The anatomy of a DQG certificate for phosphine oxide (H₃PO) with P–O at 1.8 Å, (12e, 10o)

The model geometry is C3v, with these bond lengths in Å: P–O 1.49; each P–H 1.42. Angle: H1–P–H2 100°. From there P–O is set to 1.8 Å, the pieces moving rigidly. H is the Coulomb Hamiltonian of 12 electrons in the 10 natural orbitals of a ¹A′ CASSCF/cc-pVDZ solution, with 7 inner orbitals (6 a′, 1 a″) kept full. This finite model is defined by its integrals in double precision, and its lower bounds say nothing about the continuum.

Orbitals (Cs labels; main atomic weights; outer means beyond the valence shells):
1 (a″): σ(P–H2, P–H3); H2/H3 1s 54%, P 3p 44%
2 (a′): σ(P–H2, P–H3); H2/H3 1s 40%, P 3s 38%
3 (a′): O 2s
4 (a′), 5 (a″): O 2p
6 (a′): σ(P–O); O 2p 56%, P 3p 30%
7 (a′): σ*(P–O); O 2p 40%, P 3p 28%, non-valence 10%
8 (a″), 9 (a′): partly outer O p
10 (a′): outer O s

The determinant Φ with occupations |2222220000⟩ lies at −417.2539 hartree. E is H's lowest singlet eigenvalue, in millihartree (mEh) from there, and −E will be called the correlation energy. Which spin and symmetry blocks of the D, Q and G conditions carry the lower bound, and which squares hold its slack?

Energy bounds are rounded outwards (lower ones down, upper ones up). The gaps and percentages that follow come from the printed numbers, except the channels' shares in Φ and Ψ, which are rounded to add up to 100%.

⟨H⟩ is linear in the one- and two-electron density matrices (the moments), so its minimum under conditions that every state obeys is a lower bound, here certified in interval arithmetic. The minimizing moments are called the optimum. With annihilators a, occupations n = a†a and their total N, ⟨B†B⟩ ≥ 0 for any linear combination B of monomials aa (D), a†a† (Q) or a†a (G). The moments are spin-invariant, and obey the sum rules ⟨X(N − 12)⟩ = ⟨XS_z⟩ = 0 for X = 1 or a†a. So the 12 electrons form 21 singlet and 45 triplet pairs, and the 8 holes 10 and 18. The singlet operators are P(p,q) = (a_p↑a_q↓ + a_q↑a_p↓)/√2, P(p,p) = a_p↑a_p↓ and C(p,q) = (a†_p↑a_q↑ + a†_p↓a_q↓)/√2, and the triplets are represented by R(p,q) = a_p↑a_q↑ and M(p,q) = a†_p↑a_q↓. Each condition thus splits into a singlet and a triplet channel, which are matrices with a row for each operator.

Full CI (7,028 ¹A′ functions) gives a state Ψ with the leading weights |2222220000⟩ 0.939, |2222202000⟩ 0.011, |2222111100⟩ 0.0091, |2221211010⟩ 0.0090, |2221120110⟩ 0.0073, |2222020200⟩ 0.0048 and occupations 2.000, 2.000, 1.988, 1.967, 1.967, 1.953, 0.051, 0.033, 0.032, 0.010. Ψ proves E ≤ −151.35 and is numerically exact, so a lower bound's gap to that is its own slack. DQG gives E ≥ −163.70 in 3.7 s, a gap of 12.35 mEh, or 8.2% of the correlation energy.

The multipliers found write H − L = Σ w B†B, with L the bound and w ≥ 0 in mEh, up to the sum rules and the spin average. So in Φ the squares add up to −L = 163.7 mEh. These are the largest, with the leading terms of each normalized B (all such details are uncertified).
block | terms of B that annihilate Φ | its other terms | w | ⟨B†B⟩ in Φ | product
G singlet A′ | 0.54 C(3,10) + 0.42 C(4,9) − 0.41 C(5,8) + … | −0.19 C(1,1) − 0.17 C(2,2) + 0.16 C(3,3) − 0.14 C(7,6) − 0.13 C(8,5) + … | 2068 | 0.058 | 120
G triplet A′ | 0.53 M(4,9) − 0.52 M(5,8) + 0.51 M(3,10) + … | −0.07 M(9,4) + 0.07 M(8,5) + 0.07 M(7,6) − 0.04 M(10,3) + 0.01 M(7,3) | 784 | 0.016 | 12.5
Q singlet A′ | 0.61 P†(3,3) + 0.51 P†(2,2) + 0.38 P†(1,1) + … | 0.08 P†(7,7) + 0.04 P†(8,8) + 0.04 P†(9,9) + 0.03 P†(10,10) + … | 740 | 0.010 | 7.40
D singlet A′ | 0.66 P(10,10) + 0.43 P(8,8) + 0.43 P(9,9) + … | 0.08 P(6,6) + 0.06 P(5,5) + 0.06 P(4,4) + 0.05 P(3,3) − 0.02 P(3,6) + … | 385 | 0.015 | 5.78
That is 89% of the sum.

In Ψ they add up to the gap, and the bound would be exact if every B annihilated Ψ. These are the largest there.
block | terms of B that annihilate Φ | its other terms | w | ⟨B†B⟩ in Ψ | product
G singlet A′ | 0.54 C(3,10) + 0.42 C(4,9) − 0.41 C(5,8) + … | −0.19 C(1,1) − 0.17 C(2,2) + 0.16 C(3,3) − 0.14 C(7,6) − 0.13 C(8,5) + … | 2068 | 0.00052 | 1.08
G singlet A′ | 0.66 C(3,9) + 0.59 C(4,10) + 0.27 C(9,10) + … | 0.03 C(10,4) + 0.02 C(9,3) − 0.01 C(7,4) + … | 723 | 0.0011 | 0.795
G singlet A″ | 0.67 C(3,8) − 0.58 C(5,10) + 0.26 C(8,10) + … | −0.03 C(10,5) + 0.02 C(8,3) + 0.01 C(7,5) | 717 | 0.0011 | 0.789
G singlet A′ | 0.61 C(3,10) + 0.43 C(3,7) − 0.36 C(6,10) + … | −0.10 C(3,3) + 0.09 C(1,1) + 0.08 C(2,2) + 0.06 C(7,6) − 0.05 C(4,4) + … | 688 | 0.00096 | 0.660
That is 27% of the sum.

Each channel's share of those two sums, over all its squares before rounding, and the bound without it:
channel | rows | in Φ | in Ψ | E ≥ without it | factor on the gap
D singlet | 55 | 4% | 3% | −169.10 | ×1.44
D triplet | 45 | < 1% | 6% | −165.20 | ×1.12
Q singlet | 55 | 8% | 10% | −176.2 | ×2.01
Q triplet | 45 | < 1% | 4% | −165.43 | ×1.14
G singlet | 100 | 79% | 63% | −1135 | ×79.6
G triplet | 100 | 9% | 14% | −173.5 | ×1.79

Without the G singlet, the optimum violates G, for example on orbitals 4, 5 [O 2p], 6 [σ(P–O)], 7 [σ*(P–O)] and 8, 9 [partly outer O p]. Take B₁ = a†₈↑a₅↑, B₂ = a†₇↑a₆↑ and B₃ = a†₄↑a₉↑.
rounded mean of | Ψ | optimum
B₁†B₁ = n₅↑(1−n₈↑) = n₅↑ − n₅↑n₈↑ | 0.982 | 0.873
B₂†B₂ = n₆↑(1−n₇↑) = n₆↑ − n₆↑n₇↑ | 0.973 | 0.868
B₃†B₃ = (1−n₄↑)n₉↑ = n₉↑ − n₄↑n₉↑ | 0.015 | 0.126
B₁†B₂ = a†₅↑a₈↑a†₇↑a₆↑ = −a†₅↑a†₇↑a₈↑a₆↑ | 0.015 | −0.001
B₁†B₃ = a†₅↑a₈↑a†₄↑a₉↑ = −a†₄↑a†₅↑a₉↑a₈↑ | 0.036 | 0.326
B₂†B₃ = a†₆↑a₇↑a†₄↑a₉↑ = −a†₄↑a†₆↑a₉↑a₇↑ | 0.039 | 0.327
For B = B₁ + B₂ − 2B₃, the last column gives ⟨B†B⟩ = 0.873 + 0.868 + 4×0.126 − 2×0.001 − 4×0.326 − 4×0.327 = −0.369, against 1.745 in Ψ.

Without the Q singlet, the optimum violates Q, for example on orbitals 6 [σ(P–O)] and 7 [σ*(P–O)]. Take B₁ = a†₇↑a†₇↓ and B₂ = a†₆↑a†₆↓.
rounded mean of | Ψ | optimum
B₁†B₁ = (1−n₇↑)(1−n₇↓) = 1 − n₇↑ − n₇↓ + n₇↑n₇↓ | 0.964 | 0.954
B₂†B₂ = (1−n₆↑)(1−n₆↓) = 1 − n₆↑ − n₆↓ + n₆↑n₆↓ | 0.013 | 0.007
B₁†B₂ = a₇↓a₇↑a†₆↑a†₆↓ = a†₆↑a†₆↓a₇↓a₇↑ | −0.109 | −0.132
In the last column the cross term's size exceeds the Cauchy–Schwarz limit √(0.954×0.007) = 0.082. For B = B₁ + 5B₂, ⟨B†B⟩ = 0.954 + 25×0.007 − 10×0.132 = −0.191, against 0.199 in Ψ.

Without the G triplet, the optimum violates G, for example on orbitals 4 [O 2p], 6 [σ(P–O)], 7 [σ*(P–O)] and 9 [partly outer O p]. Take B₁ = a†₉↑a₄↓, B₂ = a†₇↑a₆↓ and B₃ = a†₆↑a₇↓.
rounded mean of | Ψ | optimum
B₁†B₁ = n₄↓(1−n₉↑) = n₄↓ − n₄↓n₉↑ | 0.9737 | 0.9715
B₂†B₂ = n₆↓(1−n₇↑) = n₆↓ − n₆↓n₇↑ | 0.9642 | 0.9586
B₃†B₃ = (1−n₆↑)n₇↓ = n₇↓ − n₆↑n₇↓ | 0.0135 | 0.0188
B₁†B₂ = a†₄↓a₉↑a†₇↑a₆↓ = −a†₄↓a†₇↑a₉↑a₆↓ | −0.0035 | −0.0043
B₁†B₃ = a†₄↓a₉↑a†₆↑a₇↓ = −a†₄↓a†₆↑a₉↑a₇↓ | −0.0171 | −0.0467
B₂†B₃ = a†₆↓a₇↑a†₆↑a₇↓ = −a†₆↑a†₆↓a₇↓a₇↑ | 0.1088 | 0.1336
For B = B₁ − 2B₂ + 14B₃, the last column gives ⟨B†B⟩ = 0.9715 + 4×0.9586 + 196×0.0188 + 4×0.0043 − 28×0.0467 − 56×0.1336 = −0.2813, against 0.9189 in Ψ.

Without the D singlet, the optimum violates D, for example on orbitals 6 [σ(P–O)], 7 [σ*(P–O)] and 9 [partly outer O p]. Take B₁ = a₆↓a₆↑, B₂ = a₇↓a₇↑ and B₃ = a₉↓a₉↑.
rounded mean of | Ψ | optimum
B₁†B₁ = n₆↑n₆↓ | 0.966 | 0.965
B₂†B₂ = n₇↑n₇↓ | 0.015 | 0.015
B₃†B₃ = n₉↑n₉↓ | 0.006 | 0.004
B₁†B₂ = a†₆↑a†₆↓a₇↓a₇↑ | −0.109 | −0.121
B₁†B₃ = a†₆↑a†₆↓a₉↓a₉↑ | −0.012 | −0.034
B₂†B₃ = a†₇↑a†₇↓a₉↓a₉↑ | 0.004 | −0.004
For B = B₁ + 5B₂ + 4B₃, the last column gives ⟨B†B⟩ = 0.965 + 25×0.015 + 16×0.004 − 10×0.121 − 8×0.034 − 40×0.004 = −0.238, against 0.411 in Ψ.

Without the Q triplet, the optimum violates Q, for example on orbitals 4, 5 [O 2p]. For B = a†₄↑a†₅↑, B†B = (1−n₄↑)(1−n₅↑) = 1 − n₄↑ − n₅↑ + n₄↑n₅↑ has the mean 0.002 in Ψ, but −0.003 in that optimum.

Dropping a single symmetry block of G gives these lower bounds, and factors on the gap.
symmetry | rows | singlet | triplet
A′ | 58 | −1134 (×79.6) | −173.1 (×1.76)
A″ | 42 | −174.5 (×1.87) | −164.10 (×1.03)